Driven two-mode Jaynes–Cummings model with a Stark term: bounds on ⟨b†b⟩

A doublet (σz = ±1, σ₊ = σ₋† = |↑⟩⟨↓|) couples to untruncated oscillators a and b. In units of a's quantum,
H = a†a + b†b + 2.5σz − 0.1σz a†a + 0.25(abσ₊ + a†b†σ₋) + 1.5(σ₊ + σ₋).
Enclose ⟨b†b⟩ in the lowest of the states that H connects to |0,0,↓⟩ (no quanta in a, none in b).

Bounds are rounded outwards (lower ones down, upper ones up), and pivots are rounded down. Widths come from the printed numbers.

abσ₊ annihilates |0,0,↓⟩, and σ₊ and a†b†σ₋ alternately generate |0,0,↓⟩, |0,0,↑⟩, |1,1,↓⟩, |1,1,↑⟩, |2,2,↓⟩, …. In this chain d(n) = ⟨n|H|n⟩ and β(n) = ⟨n−1|H|n⟩², counting sites from 0.
|j,j,↓⟩: d(2j) = j + j − 2.5 + 0.1j = 2.1j − 2.5, β(2j) = 0.0625j².
|j,j,↑⟩: d(2j+1) = j + j + 2.5 − 0.1j = 1.9j + 2.5, β(2j+1) = 2.25.
Thus d = −2.5, 2.5, −0.4, 4.4, 1.7, 6.3, 3.8, 8.2, … and β = 0, 2.25, 0.0625, 2.25, 0.25, 2.25, 0.5625, 2.25, ….

The lowest state is a trial state for H + εb†b, whose lowest level therefore obeys E(ε) ≤ E(0) + ε⟨b†b⟩. So E(0) is needed from above, and E(±ε) from below. The state ψ = (200, −56, 6, −1) has Σψ² = 43173 and Σdψ² = −100000 + 7840 − 14.4 + 4.4 = −92170, and the links subtract 2(11200√2.25 + 336√0.0625 + 6√2.25) ≥ 33786, so ⟨H⟩ ≤ (−92170 − 33786)/43173 ≤ −2.9174. Its own value of b†b, (36 + 1)/43173 ≈ 8.57e-4, is no bound.

For ε = 0.05, d(2j) = 2.15j − 2.5 and d(2j+1) = 1.95j + 2.5. For any weight q > 0, a link can lower the energy by at most qψ(n)² + (β/q)ψ(n−1)², by a completed square. So H ≥ diag R, with R(n) = d(n) − q(n) − β(n+1)/q(n+1) and q(0) = 0. The weights q(2j) = 1.25j and q(2j+1) = 6.25 give
R(2j) = 2.15j − 2.5 − 1.25j − 0.36 = 0.9j − 2.86,
R(2j+1) = 1.95j + 2.5 − 6.25 − 0.05(j+1) = 1.9j − 3.8.
Beyond site 3, R(n) ≥ R(4) = −1.06 ≥ x = −2.9176, so there the pivots of H − x, eliminated inwards by p(n) = d(n) − x − β(n+1)/p(n+1), are at least q(n). From q(4) = 2.5, rounding down:
p(3): 7.3676 − 0.25/2.5 → 7.2676
p(2): 2.5676 − 2.25/7.2676 → 2.258
p(1): 5.4176 − 0.0625/2.258 → 5.3899
p(0): 0.4176 − 2.25/5.3899 → 0.0001
All are positive, so E(0.05) ≥ −2.9176.

For ε = −0.05, d(2j) = 2.05j − 2.5 and d(2j+1) = 1.85j + 2.5. The same q gives R(2j) = 0.8j − 2.86 and R(2j+1) = 1.8j − 3.8. Beyond site 3, R(n) ≥ R(4) = −1.26 ≥ x = −2.9177, and from q(4) = 2.5:
p(3): 7.2677 − 0.25/2.5 → 7.1677
p(2): 2.4677 − 2.25/7.1677 → 2.1537
p(1): 5.4177 − 0.0625/2.1537 → 5.3886
p(0): 0.4177 − 2.25/5.3886 → 0.0001
So E(−0.05) ≥ −2.9177.

Hence ⟨b†b⟩ ≥ (−2.9176 + 2.9174)/0.05 = −0.004 (which is trivial) and ⟨b†b⟩ ≤ (−2.9174 + 2.9177)/0.05 = 0.006. With more digits in the energies, and ⟨b†b⟩ ≈ 9.62e-4 as the scale:
last site kept | ε | lower | upper | width/⟨b†b⟩
1 | ±0.1 | −0.036 | 0.036 | 75
1 | ±0.01 | −0.36 | 0.36 | 748
1 | ±0.001 | −3.60 | 3.60 | 7484
3 | ±0.1 | 0.00087 | 0.00106 | 0.20
3 | ±0.01 | 0.00056 | 0.00136 | 0.83
3 | ±0.001 | −0.0030 | 0.0049 | 8.2
6 | ±0.1 | 0.000917 | 0.001011 | 0.098
6 | ±0.01 | 0.0009569 | 0.0009663 | 0.0098
6 | ±0.001 | 0.0009610 | 0.0009622 | 0.0012

The curvature −E″(0) ≈ 9.2e-4 adds about 9.2e-4|ε| to the width at small ε, while errors in the energies are divided by |ε|. From the row with last site 6 and ε = ±0.001, 0.0009610 ≤ ⟨b†b⟩ ≤ 0.0009622.